Ground-state positivity for a compass model in a field on a tree of five sites

Each site has a spin ½ with Pauli matrices X, Y, Z, and a string is a product of these. Without a trial state, bound ⟨O⟩ from below in every ground state, for
  (a) H = 2X₁X₂ + 2Y₂Y₃ + 2Z₂Z₄ + 2X₄X₅ − 2X₁ − X₂ − X₃ − X₄ − X₅
    O = −Y₂Y₃
  (b) H = 3Y₁Y₂ + 3Z₂Z₃ + 4X₂X₄ + 4Z₄Z₅ − X₁ − 2X₂ − X₃ − X₄ − X₅
    O = −X₂X₄
  (c) H = −Y₁Y₂ − X₂X₃ + Z₂Z₄ − 3X₄X₅ − Z₁ − Z₂ − Z₃ − Z₄ − 2Z₅
    O = Z₁
  (d) H = −2Y₁Y₂ − 2X₂X₃ − Z₂Z₄ − X₄X₅ − 2Y₁ − Y₂ − 2Y₃ − Y₄ − Y₅
    O = X₂X₃

Lower bounds are rounded down. Percentages come from the rounded numbers as printed.

(a) No operator A can lower a ground state's energy E₀, so ⟨A†[H, A]⟩ = ⟨A†(H − E₀)A⟩ ≥ 0. Write Re for the Hermitian part. Squares have nonnegative means in any state. A commutator with H has mean 0 in any eigenstate. Take
  A₁ = 5X₃ + 2iY₂Z₃
    [H, A₁] = −8X₁Z₂Z₃ − 20iY₂Z₃ − 8X₃ + 8X₂Z₃Z₄ + 4Z₂Z₃ − 4Y₂Y₃
    Re(A₁†[H, A₁]) = −80 − 16X₁X₂ − 116Y₂Y₃ − 16Z₂Z₄ + 8X₂ + 8X₃
  A₂ = 6 + 4X₁X₂ + 4Z₂Z₄ − 2X₂ − 3iY₂Z₃
    A₂†A₂ = 81 + 48X₁X₂ + 48Z₂Z₄ − 24X₂ − 16X₁ + 24X₁Z₂Z₃ − 24X₂Z₃Z₄ − 12Z₂Z₃
  i[H, Y₂Z₃]/2 = −2X₁Z₂Z₃ − 2X₃ + 2X₂Z₃Z₄ + Z₂Z₃ − Y₂Y₃, whose mean is 0
Let W = 3Re(A₁†[H, A₁]) + A₂†A₂ + 12(i[H, Y₂Z₃]/2), and compare it with O term by term:
operator | coefficient in W | in 360·O
Y₂Y₃ | 3·(−116) + 12·(−1) = −360 | −360
X₁X₂ | 3·(−16) + 48 = 0 | 0
Z₂Z₄ | 3·(−16) + 48 = 0 | 0
X₂ | 3·8 − 24 = 0 | 0
X₃ | 3·8 + 12·(−2) = 0 | 0
X₁ | −16 | 0
X₁Z₂Z₃ | 24 + 12·(−2) = 0 | 0
X₂Z₃Z₄ | −24 + 12·2 = 0 | 0
Z₂Z₃ | −12 + 12 = 0 | 0
1 | 3·(−80) + 81 = −159 | 0
So 360·O = W + 159 + 16X₁. As ⟨W⟩ ≥ 0 and no string's mean exceeds 1 in size, ⟨O⟩ ≥ (159 − 16)/360 = 143/360 ≥ 0.3972.

Numerically (uncertified) the mean is 0.577, of which the bound proves 69%.

(b) Take
  A₁ = 11Z₄ + 4iX₂Y₄ + 2X₂Z₄
    [H, A₁] = 24Y₁Z₂Y₄ − 12iY₁Z₂Z₄ − 24Y₂Z₃Y₄ + 12iY₂Z₃Z₄ − 84iX₂Y₄ − 32Z₄ + 6iY₄ + 32X₂X₄Z₅ + 8X₂Z₄
    Re(A₁†[H, A₁]) = −672 − 120Y₁Y₂ − 120Z₂Z₃ − 1040X₂X₄ − 70X₄ − 128Z₄Z₅ + 48X₂ − 96Y₁Y₂X₄ − 96Z₂Z₃X₄
  A₂ = 5 + 3Y₁Y₂ + 3Z₂Z₃ + 2Z₄Z₅ − 2X₂ + 2X₄ − 3iY₁Z₂X₄ + 3iY₂Z₃X₄ − 2iX₂Y₄Z₅
    A₂†A₂ = 77 + 30Y₁Y₂ + 30Z₂Z₃ + 20Z₄Z₅ − 20X₂ + 20X₄ + 24Y₁Y₂X₄ + 20X₂X₄ + 24Z₂Z₃X₄
Let W = Re(A₁†[H, A₁]) + 4A₂†A₂:
operator | in W | in 960·O
X₂X₄ | −1040 + 4·20 = −960 | −960
Y₁Y₂ | −120 + 4·30 = 0 | 0
Z₂Z₃ | −120 + 4·30 = 0 | 0
X₄ | −70 + 4·20 = 10 | 0
Z₄Z₅ | −128 + 4·20 = −48 | 0
X₂ | 48 + 4·(−20) = −32 | 0
Y₁Y₂X₄ | −96 + 4·24 = 0 | 0
Z₂Z₃X₄ | −96 + 4·24 = 0 | 0
1 | −672 + 4·77 = −364 | 0
So 960·O = W + 364 − 10X₄ + 48Z₄Z₅ + 32X₂. Thus ⟨O⟩ ≥ (364 − 10 − 48 − 32)/960 = 137/480 ≥ 0.2854.

Numerically the mean is 0.532, of which the bound proves 54%.

(c) Take
  A₁ = 4Y₁ − 3iX₁
    [H, A₁] = 6Z₁Y₂ + 8iX₁ − 6Y₁
    Re(A₁†[H, A₁]) = −48 + 18Y₁Y₂ + 50Z₁
  A₂ = 3Y₁ − 2iX₁ − 2Y₂
    A₂†A₂ = 17 − 12Z₁ − 12Y₁Y₂
Let W = 2Re(A₁†[H, A₁]) + 3A₂†A₂:
operator | in W | in 64·O
Z₁ | 2·50 + 3·(−12) = 64 | 64
Y₁Y₂ | 2·18 + 3·(−12) = 0 | 0
1 | 2·(−48) + 3·17 = −45 | 0
So 64·O = W + 45. As ⟨W⟩ ≥ 0, ⟨O⟩ ≥ 45/64 ≥ 0.7031.

Numerically the mean is 0.841, of which the bound proves 84%.

(d) Take
  A₁ = 3Y₃ + iX₂Z₃
    [H, A₁] = −4Y₁Z₂Z₃ − 12iX₂Z₃ − 4Y₃ + 2Y₂Z₃Z₄ − 2Z₂Z₃ + 4X₂X₃
    Re(A₁†[H, A₁]) = −24 + 4Y₁Y₂ + 40X₂X₃ + 2Z₂Z₄ + 2Y₂ + 4Y₃
  A₂ = 4Z₂ − 2iY₂X₃ + 2iY₁X₂ − Z₄ + iX₂
    A₂†A₂ = 26 − 16X₂X₃ − 16Y₁Y₂ − 8Z₂Z₄ − 8Y₂ + 4Y₁
Let W = 4Re(A₁†[H, A₁]) + A₂†A₂:
operator | in W | in 144·O
X₂X₃ | 4·40 − 16 = 144 | 144
Y₁Y₂ | 4·4 − 16 = 0 | 0
Z₂Z₄ | 4·2 − 8 = 0 | 0
Y₂ | 4·2 − 8 = 0 | 0
Y₃ | 4·4 = 16 | 0
Y₁ | 4 | 0
1 | 4·(−24) + 26 = −70 | 0
So 144·O = W + 70 − 16Y₃ − 4Y₁. Thus ⟨O⟩ ≥ (70 − 16 − 4)/144 = 25/72 ≥ 0.3472.

Numerically the mean is 0.364, of which the bound proves 95%.